Bosons with frustrated hopping on the face-centred cubic lattice at filling 1/2

Each site of the infinite face-centred cubic lattice holds any number of bosons, n = b†b. A site has 12 neighbours.
H = Σ_⟨ij⟩ K_ij + Σ u_i, with K_ij = b_i†b_j + h.c. and u = 50n(n − 1).
Bound e, the lowest energy per site at mean density ⟨n⟩ = 1/2.

Bounds and percentage ranges are rounded outwards (lower ends down, upper ends up). Gaps and other percentages come from the printed numbers.

Anderson's bound writes H as a sum of overlapping cluster Hamiltonians h, each at least its lowest level. Single bonds need no chemical potential here. Each h conserves N = Σ n, so small N can be diagonalized (levels at or near the minimum are rounded down, to certified floors). For the tail of large N, h is bounded by a sum of one-site floors, since ±K_ij ≤ n_i + n_j.
A bond has h = K₁₂ + (1/12)(u₁ + u₂). On |0, 2⟩, |1, 1⟩, |2, 0⟩ it is [25/3, √2, 0; √2, 0, √2; 0, √2, 25/3]. For N = 0…2 the lowest levels are 0, −1.0001, −0.455. For whole n the floor is (25/6)n² − (31/6)n ≥ 8n − 29/3 on each end, so h ≥ 8N − 58/3, which is at least 4.6666 from N = 3 on. So e ≥ 6 × (−1.0001) ≥ −6.001.

Trial states bound e from above. The best Gutzwiller product of one-site states that was found has probabilities P(0), P(1), … ≈ 0.501, 0.499, <0.001, … with |⟨b⟩| = 0.52; its phases are optimized over a 2-site cell. From its unrounded amplitudes, on-site energy 0.0414 and hopping −1.0821 give e ≤ −1.040. Products of clusters of 2 sites, holding 1/12 of the bonds, give −1.061. Those of 3 and 1 sites, holding 1/8 of the bonds, give −1.065. Those of 4 sites, holding 1/4 of the bonds, give −1.085.

In the table, a cluster's bonds first have equal weights within a class, each with its share of its ends. Then each u, n and bond gets its own weight. The chemical potential is optimized for every entry. Sectors up to the listed N are certified one by one. A 4-clique is four mutually bonded sites, and also counts as two triangles on one bond. Gaps from the reweighted bounds to −1.085 are relative to T = 1.13, the size of the hopping energy in the cluster product.
clusters | sites | N ≤ | states in the largest sector | e ≥ (equal) | e ≥ (reweighted) | gap | seconds
bonds | 2 | 24 | 25 | −6.001 | −6.001 | 435% | 0.1
pairs of adjacent bonds | 3 | 5 | 21 | −4.568 | −4.568 | 308% | 0.09
triangles | 3 | 5 | 21 | −2.113 | −2.113 | 91% | 0.04
4-cliques | 4 | 6 | 84 | −2.001 | −2.001 | 81% | 0.06
two triangles on one bond | 4, 4, 4 | 6 | 84 | −2.598 | −2.001 | 81% | 1

At the optimum the 4-site cluster has N = 2, and P(n) ≈ 0.500, 0.500, <0.001, …, against 0.501, 0.499, <0.001, … in the cluster product. Thus −2.001 ≤ e ≤ −1.085, and the Gutzwiller bound is too high by 3.9% to 86% of T.

With the hopping scaled by s, using reweighted 4-cliques:
s | e ≥ | Gutzwiller e ≤ | its largest |⟨b⟩|
1/4 | −0.501 | −0.252 | 0.51
1/2 | −1.001 | −0.510 | 0.51
3/4 | −1.501 | −0.772 | 0.52
5/4 | −2.501 | −1.313 | 0.53
3/2 | −3.001 | −1.592 | 0.53
2 | −4.001 | −2.165 | 0.54
As e is concave in s, the true hopping energy at s = 1 is at least (−4.001 + 1.085)/1 = −2.916 and at most (−1.085 + 0.501)/0.75 < −0.778.